21 spin-polarized electrons on Haldane's sphere at 2l = 36 with V₁ repulsion

N = 21 spin-polarized electrons share the 37 orbitals of one Landau level on a sphere, a finite shell with l = 18. That is the value 2l = (5/3) N + 1 of Jain's ν = 3/5 state. With n_m the number of pairs of angular momentum 2l − m (m odd), and Haldane's pseudopotentials V_m as coefficients,
H = n₁.
Bound the ground-state energy E.

Bounds are rounded outwards (lower ones down, upper ones up), and the certificate's constant down. Gaps come from the printed numbers.

The 18 numbers n_m ≥ 0 sum to 210. Spread evenly over the pair states they give 22.39, the mean energy of all 1.3×10¹⁰ states. The occupations 1000111111100000001111111110000011110 of the L_z orbitals give E ≤ 16.47. An unrestricted determinant (0.4 s) gives E ≤ 15.39. Gaps to the best upper bound are given as shares of the 7.00 gained below that mean.

Minimizing ⟨H⟩ over mean n_m, under conditions that every state obeys, bounds E from below. The rank-k density multipole has the square G_k = 21 + 2 Σ R_k(m) n_m ≥ 0, where the 6j symbol in R_k(m) = 37(−1)^m{18 18 36−m; 18 18 k} makes it a polynomial in x = (36 − m)(37 − m)/684 − 1: R₁ = x, R₂ = (684 x² + x − 228)/455. The 16 holes form h_m = n_m − (5/37) w_m ≥ 0 pairs in a channel of w_m states, so n₁ ≥ 355/37, n₃ ≥ 335/37, n₅ ≥ 315/37 and so on.
The G_k with k ≤ 4 leave the bound at the trivial 0.
With G₁, …, G₅ alone, the minimum 1.46 has n₁ ≈ 1.466, n₃ ≈ 63.35, n₁₁ ≈ 60.42, n₁₃ ≈ 30.43, n₂₃ ≈ 5.84 and n₂₅ ≈ 48.50, where R₅ ≈ −0.295, −0.279, −0.081, −0.298, 0.407, 0.396 and G₁ = G₂ = G₃ = G₄ = G₅ = 0. Dually, with rounded multipliers, every V_m ≥ 0.1409 + 0.4711 R₁ + 0.6864 R₂ + 0.7530 R₃ + 0.5161 R₄ + 0.2529 R₅, and Σ R_k n_m ≥ −10.5, so E ≥ 210·0.1409 − 10.5·2.6795 ≥ 1.45.
With G₁, …, G₆ alone, the minimum 4.50 has n₁ ≈ 4.509, n₃ ≈ 55.59, n₉ ≈ 26.43, n₁₁ ≈ 52.85, n₂₁ ≈ 56.20, n₂₃ ≈ 3.08 and n₃₅ ≈ 11.34, where R₆ ≈ −0.426, 0.018, −0.231, −0.307, 0.049, −0.227, 0.939 and G₁ = G₂ = G₃ = G₄ = G₅ = G₆ = 0. Dually, again with rounded multipliers, every V_m ≥ 0.1733 + 0.5063 R₁ + 0.7224 R₂ + 0.7506 R₃ + 0.5971 R₄ + 0.3488 R₅ + 0.1135 R₆, so E ≥ 210·0.1733 − 10.5·3.0387 ≥ 4.48.
With G₁, …, G₈ alone, the minimum 4.71 has n₁ ≈ 4.71, n₃ ≈ 54.98, n₉ ≈ 31.53, n₁₁ ≈ 45.55, n₁₉ ≈ 17.39, n₂₁ ≈ 40.16, n₃₁ ≈ 13.28 and n₃₃ ≈ 2.39, where R₇ ≈ −0.460, 0.265, −0.235, 0.081, −0.301, −0.288, −0.080, −0.556 and G₁ = G₂ = G₃ = G₄ = G₅ = G₆ = G₇ = 0.
With G₁, …, G₁₀ alone, the minimum 4.72 has n₁ ≈ 4.7298, n₃ ≈ 54.91, n₉ ≈ 32.43, n₁₁ ≈ 43.99, n₁₉ ≈ 29.31, n₂₁ ≈ 19.88, n₂₅ ≈ 14.62, n₂₇ ≈ 0.929 and n₃₅ ≈ 9.20, where R₁₀ ≈ −0.251, 0.026, −0.036, −0.249, −0.266, −0.155, 0.307, 0.005, 0.839 and G₁ = G₂ = G₃ = G₄ = G₅ = G₆ = G₇ = G₁₀ = 0.
Each row gives the bound, and the multipole that its minimum violates most, both from unrounded n_m.
conditions | E ≥ | gap | worst multipole | time
G_k, k ≤ 4 | 0.00 | 220% | G₅ = −100 | 2 ms
G_k, k ≤ 5 | 1.46 | 199% | G₆ = −63 | 4 ms
G_k, k ≤ 6 | 4.50 | 156% | G₁₅ = −52 | 5 ms
G_k, k ≤ 8 | 4.71 | 153% | G₁₀ = −33 | 6 ms
G_k, k ≤ 10 | 4.72 | 152% | G₁₃ = −33 | 8 ms
G_k, k ≤ 12 | 4.76 | 152% | G₁₅ = −37 | 20 ms
G_k, k ≤ 16 | 6.59 | 126% | G₁₇ = −26 | 40 ms
G_k, k ≤ 20 | 7.22 | 117% | G₂₉ = −2.5 | 40 ms
G_k, k ≤ 28 | 7.23 | 117% | G₂₉ = −1.3 | 70 ms
G_k, k ≤ 36 | 7.24 | 116% | all ≥ 0 | 0.1 s
all G_k, holes | 9.59 | 83% | all ≥ 0 | 2 s

A rounded certificate for the full linear program subtracts
h₁
from H, leaving the constant 9.59459 and pair energies ≥ 0.00000. So E ≥ 0 + 9.59459 ≥ 9.59. The best trial state's excess of 5.80 over that sits, by unrounded values, in h₁ (100%).

For cubic O, O†O + OO† has no three-body part, so it constrains the n_m too. Its positivity for O = a†a†a† (T1: 49 blocks up to 6×6, 0.2 s) leaves the bound as it is. Adding O = a†a†a (T2: 53 blocks up to 18×18, 0.4 s) gives 11.80 (gap 51%). In all, 11.80 ≤ E ≤ 15.39, with the lower bound from the run with T2, whose own certificate isn't printed.

The mean n_m for m ≤ 19 at each optimum, and the structure factor from all the unrounded n_m (uncertified):
m | x | spread evenly | linear program | + T1, T2 | best trial
1 | 0.84 | 22.39 | 9.59 | 11.81 | 15.38
3 | 0.64 | 21.13 | 40.86 | 31.68 | 25.37
5 | 0.45 | 19.86 | 8.51 | 19.80 | 22.29
7 | 0.27 | 18.60 | 10.32 | 13.89 | 15.94
9 | 0.11 | 17.34 | 33.25 | 16.27 | 15.33
11 | −0.05 | 16.08 | 20.92 | 19.58 | 17.35
13 | −0.19 | 14.82 | 8.77 | 17.06 | 17.66
15 | −0.32 | 13.56 | 5.97 | 14.27 | 15.27
17 | −0.44 | 12.30 | 8.87 | 11.13 | 11.96
19 | −0.55 | 11.04 | 21.66 | 9.90 | 9.55
G_k/21 for k = 1, …, 12, linear program: 0.10, 0, 0, 0, 0.71, 0, 0.81, 2.41, 2.37, 0, 0, 0.
+ T1, T2: 0.00, 0.04, 0.09, 0.17, 0.29, 0.57, 1.55, 1.34, 0.85, 0.60, 0.45, 0.34.
Best trial: 0.04, 0.12, 0.22, 0.31, 0.41, 0.57, 1.36, 0.70, 0.59, 0.58, 0.53, 0.49.

Adding ⟨H⟩ ≤ 15.39 and extremizing each quantity proves that every ground state has 19.27 ≤ ⟨n₃⟩ ≤ 32.64, 2.55 ≤ ⟨G₇⟩ ≤ 44.59 and G₁ ≤ 15.7. As L(L + 1) = 342 G₁, its angular momentum is L ≤ 72, out of a possible 168.